Frustration among twelve commuting Pauli strings on five qubits

Each site has a spin ½ with Pauli matrices X, Y, Z, and a string is a product of these. Using the relations among its commuting terms, find the lowest eigenvalue E₀ of
  (a) H = −3Y₁Z₂ − 5Y₁Z₃ + 5Z₂Z₃ − 2Z₄Z₅ − 5Y₁X₄X₅ − 3Y₁Y₄Y₅ − 5Z₂Y₄Y₅ − 2Z₃X₄X₅ − 4Z₃Y₄Y₅ − 4Z₁X₂X₃Z₄ + 3X₁Y₂X₃Z₅ − 5Z₁Y₂Y₃Z₅
  (b) H = −3Z₁Z₂ − 3Z₁Z₃ + Z₂Z₃ − 2Z₄Y₅ + 2Z₁X₄X₅ + Z₂Y₄Z₅ + 3Z₂X₄X₅ + 2Z₃Y₄Z₅ − 3Z₃X₄X₅ − X₁X₂Y₃Z₄ − Y₁Y₂Y₃Y₅ − 2Z₂Z₃Z₄Y₅
  (c) H = −X₁Z₂ + X₁X₃ − Z₂X₃ + Z₄X₅ − X₁X₄Z₅ − Z₂Y₄Y₅ − Z₂X₄Z₅ − X₃Y₄Y₅ + X₃X₄Z₅ + Z₁Y₂Y₃Z₄ − Y₁Y₂Z₃X₅ − Z₁X₂Z₃X₅
  (d) H = 2Z₁Z₂ − Z₁Z₃ + 2Z₂Z₃ − 2Z₄X₅ + Z₁X₄Y₅ − 2Z₁Y₄Z₅ − 2Z₂X₄Y₅ − 2Z₃X₄Y₅ − 2Y₁Y₂Y₃Z₄ + X₁Y₂X₃X₅ + Z₁Z₂Z₄X₅ + 2Z₂Z₃Z₄X₅

(a) Give each string the sign that H favours: g₁ = Y₁Z₂, g₂ = Y₁Z₃, g₃ = −Z₂Z₃, g₄ = Z₄Z₅, g₅ = Y₁X₄X₅, g₆ = Y₁Y₄Y₅, g₇ = Z₂Y₄Y₅, g₈ = Z₃X₄X₅, g₉ = Z₃Y₄Y₅, g₁₀ = Z₁X₂X₃Z₄, g₁₁ = −X₁Y₂X₃Z₅, g₁₂ = Z₁Y₂Y₃Z₅. With the projectors uₖ = (1 − gₖ)/2,
  H = −46 + 6u₁ + 10u₂ + 10u₃ + 4u₄ + 10u₅ + 6u₆ + 10u₇ + 4u₈ + 8u₉ + 8u₁₀ + 6u₁₁ + 10u₁₂.

Where a product is −1, at least one factor is −1. Among the frustrated products are
  g₁g₂g₃ = (Z₂Z₃)(−Z₂Z₃) = −1, so u₁ + u₂ + u₃ ≥ 1
  g₂g₁₁g₁₂ = (−Z₁Y₂Y₃Z₅)(Z₁Y₂Y₃Z₅) = −1, so u₂ + u₁₁ + u₁₂ ≥ 1
  g₃g₇g₉ = (−Z₃Y₄Y₅)(Z₃Y₄Y₅) = −1, so u₃ + u₇ + u₉ ≥ 1
  g₄g₅g₆ = (−Y₁Y₄Y₅)(Y₁Y₄Y₅) = −1, so u₄ + u₅ + u₆ ≥ 1
With weights 4, 6, 6 and 4 they add up to 4u₁ + 10u₂ + 10u₃ + 4u₄ + 4u₅ + 4u₆ + 6u₇ + 6u₉ + 6u₁₁ + 6u₁₂ ≥ 20. No coefficient exceeds H's, so E₀ ≥ −46 + 20 = −26.

The strings g₁, g₂, g₄, g₅ and g₁₀ are independent, so some state has g₁ = g₂ = g₅ = g₁₀ = 1, g₄ = −1. In it
  g₃ = −g₁g₂ = −1
  g₆ = −g₄g₅ = 1
  g₇ = −g₁g₄g₅ = 1
  g₈ = g₂g₅ = 1
  g₉ = −g₂g₄g₅ = 1
  g₁₁ = g₁g₄g₁₀ = −1
  g₁₂ = −g₁g₂g₄g₁₀ = 1
It pays for g₃, g₄ and g₁₁, and has energy −46 + 10 + 4 + 6 = −26. The bounds meet, so E₀ = −26.

(b) Let g₁ = Z₁Z₂, g₂ = Z₁Z₃, g₃ = −Z₂Z₃, g₄ = Z₄Y₅, g₅ = −Z₁X₄X₅, g₆ = −Z₂Y₄Z₅, g₇ = −Z₂X₄X₅, g₈ = −Z₃Y₄Z₅, g₉ = Z₃X₄X₅, g₁₀ = X₁X₂Y₃Z₄, g₁₁ = Y₁Y₂Y₃Y₅, g₁₂ = Z₂Z₃Z₄Y₅. Then
  H = −24 + 6u₁ + 6u₂ + 2u₃ + 4u₄ + 4u₅ + 2u₆ + 6u₇ + 4u₈ + 6u₉ + 2u₁₀ + 2u₁₁ + 4u₁₂.

Among the frustrated products are
  g₁g₂g₃ = (Z₂Z₃)(−Z₂Z₃) = −1, so u₁ + u₂ + u₃ ≥ 1
  g₄g₈g₉ = (−Z₃X₄X₅)(Z₃X₄X₅) = −1, so u₄ + u₈ + u₉ ≥ 1
  g₆g₉g₁₂ = (−Z₂Z₃Z₄Y₅)(Z₂Z₃Z₄Y₅) = −1, so u₆ + u₉ + u₁₂ ≥ 1
  g₂g₁₀g₁₁g₁₂ = (Y₁X₂X₃Z₄)(Y₁Y₂Y₃Y₅)(Z₂Z₃Z₄Y₅) = (−Z₂Z₃Z₄Y₅)(Z₂Z₃Z₄Y₅) = −1, so u₂ + u₁₀ + u₁₁ + u₁₂ ≥ 1
With weights 2, 4, 2 and 2 they add up to 2u₁ + 4u₂ + 2u₃ + 4u₄ + 2u₆ + 4u₈ + 6u₉ + 2u₁₀ + 2u₁₁ + 4u₁₂ ≥ 10, so E₀ ≥ −24 + 10 = −14.

The strings g₁, g₂, g₄, g₅ and g₁₀ are independent, so some state has g₁ = g₂ = g₄ = g₅ = g₁₀ = 1. In it
  g₃ = −g₁g₂ = −1
  g₆ = g₁g₄g₅ = 1
  g₇ = g₁g₅ = 1
  g₈ = g₂g₄g₅ = 1
  g₉ = −g₂g₅ = −1
  g₁₁ = −g₁g₄g₁₀ = −1
  g₁₂ = g₁g₂g₄ = 1
It pays for g₃, g₉ and g₁₁, and has energy −24 + 2 + 6 + 2 = −14. The bounds meet, so E₀ = −14.

(c) Let g₁ = X₁Z₂, g₂ = −X₁X₃, g₃ = Z₂X₃, g₄ = −Z₄X₅, g₅ = X₁X₄Z₅, g₆ = Z₂Y₄Y₅, g₇ = Z₂X₄Z₅, g₈ = X₃Y₄Y₅, g₉ = −X₃X₄Z₅, g₁₀ = −Z₁Y₂Y₃Z₄, g₁₁ = Y₁Y₂Z₃X₅, g₁₂ = Z₁X₂Z₃X₅. Then
  H = −12 + 2u₁ + 2u₂ + 2u₃ + 2u₄ + 2u₅ + 2u₆ + 2u₇ + 2u₈ + 2u₉ + 2u₁₀ + 2u₁₁ + 2u₁₂.

Among the frustrated products are
  g₁g₂g₃ = (−Z₂X₃)(Z₂X₃) = −1, so u₁ + u₂ + u₃ ≥ 1
  g₄g₆g₇ = (−Z₂X₄Z₅)(Z₂X₄Z₅) = −1, so u₄ + u₆ + u₇ ≥ 1
  g₅g₈g₁₀g₁₁ = (X₁X₃Z₄X₅)(−Z₁Y₂Y₃Z₄)(Y₁Y₂Z₃X₅) = (−Y₁Y₂Z₃X₅)(Y₁Y₂Z₃X₅) = −1, so u₅ + u₈ + u₁₀ + u₁₁ ≥ 1
With weights 2, 2 and 2 they add up to 2u₁ + 2u₂ + 2u₃ + 2u₄ + 2u₅ + 2u₆ + 2u₇ + 2u₈ + 2u₁₀ + 2u₁₁ ≥ 6, so E₀ ≥ −12 + 6 = −6.

The strings g₁, g₂, g₄, g₅ and g₁₀ are independent, so some state has g₁ = g₂ = g₄ = g₅ = 1, g₁₀ = −1. In it
  g₃ = −g₁g₂ = −1
  g₆ = −g₁g₄g₅ = −1
  g₇ = g₁g₅ = 1
  g₈ = g₂g₄g₅ = 1
  g₉ = g₂g₅ = 1
  g₁₁ = −g₂g₄g₁₀ = 1
  g₁₂ = −g₁g₂g₄g₁₀ = 1
It pays for g₃, g₆ and g₁₀, and has energy −12 + 2 + 2 + 2 = −6. The bounds meet, so E₀ = −6.

(d) Let g₁ = −Z₁Z₂, g₂ = Z₁Z₃, g₃ = −Z₂Z₃, g₄ = Z₄X₅, g₅ = −Z₁X₄Y₅, g₆ = Z₁Y₄Z₅, g₇ = Z₂X₄Y₅, g₈ = Z₃X₄Y₅, g₉ = Y₁Y₂Y₃Z₄, g₁₀ = −X₁Y₂X₃X₅, g₁₁ = −Z₁Z₂Z₄X₅, g₁₂ = −Z₂Z₃Z₄X₅. Then
  H = −20 + 4u₁ + 2u₂ + 4u₃ + 4u₄ + 2u₅ + 4u₆ + 4u₇ + 4u₈ + 4u₉ + 2u₁₀ + 2u₁₁ + 4u₁₂.

Among the frustrated products are
  g₂g₅g₈ = (−Z₃X₄Y₅)(Z₃X₄Y₅) = −1, so u₂ + u₅ + u₈ ≥ 1
  g₃g₇g₈ = (−Z₃X₄Y₅)(Z₃X₄Y₅) = −1, so u₃ + u₇ + u₈ ≥ 1
With weights 2 and 2 they add up to 2u₂ + 2u₃ + 2u₅ + 2u₇ + 4u₈ ≥ 4, so E₀ ≥ −20 + 4 = −16.

The strings g₁, g₂, g₄, g₅ and g₉ are independent, so some state has g₁ = g₂ = g₄ = g₅ = g₉ = 1. In it
  g₃ = g₁g₂ = 1
  g₆ = g₄g₅ = 1
  g₇ = g₁g₅ = 1
  g₈ = −g₂g₅ = −1
  g₁₀ = g₂g₄g₉ = 1
  g₁₁ = g₁g₄ = 1
  g₁₂ = g₁g₂g₄ = 1
It pays for g₈, and has energy −20 + 4 = −16. The bounds meet, so E₀ = −16.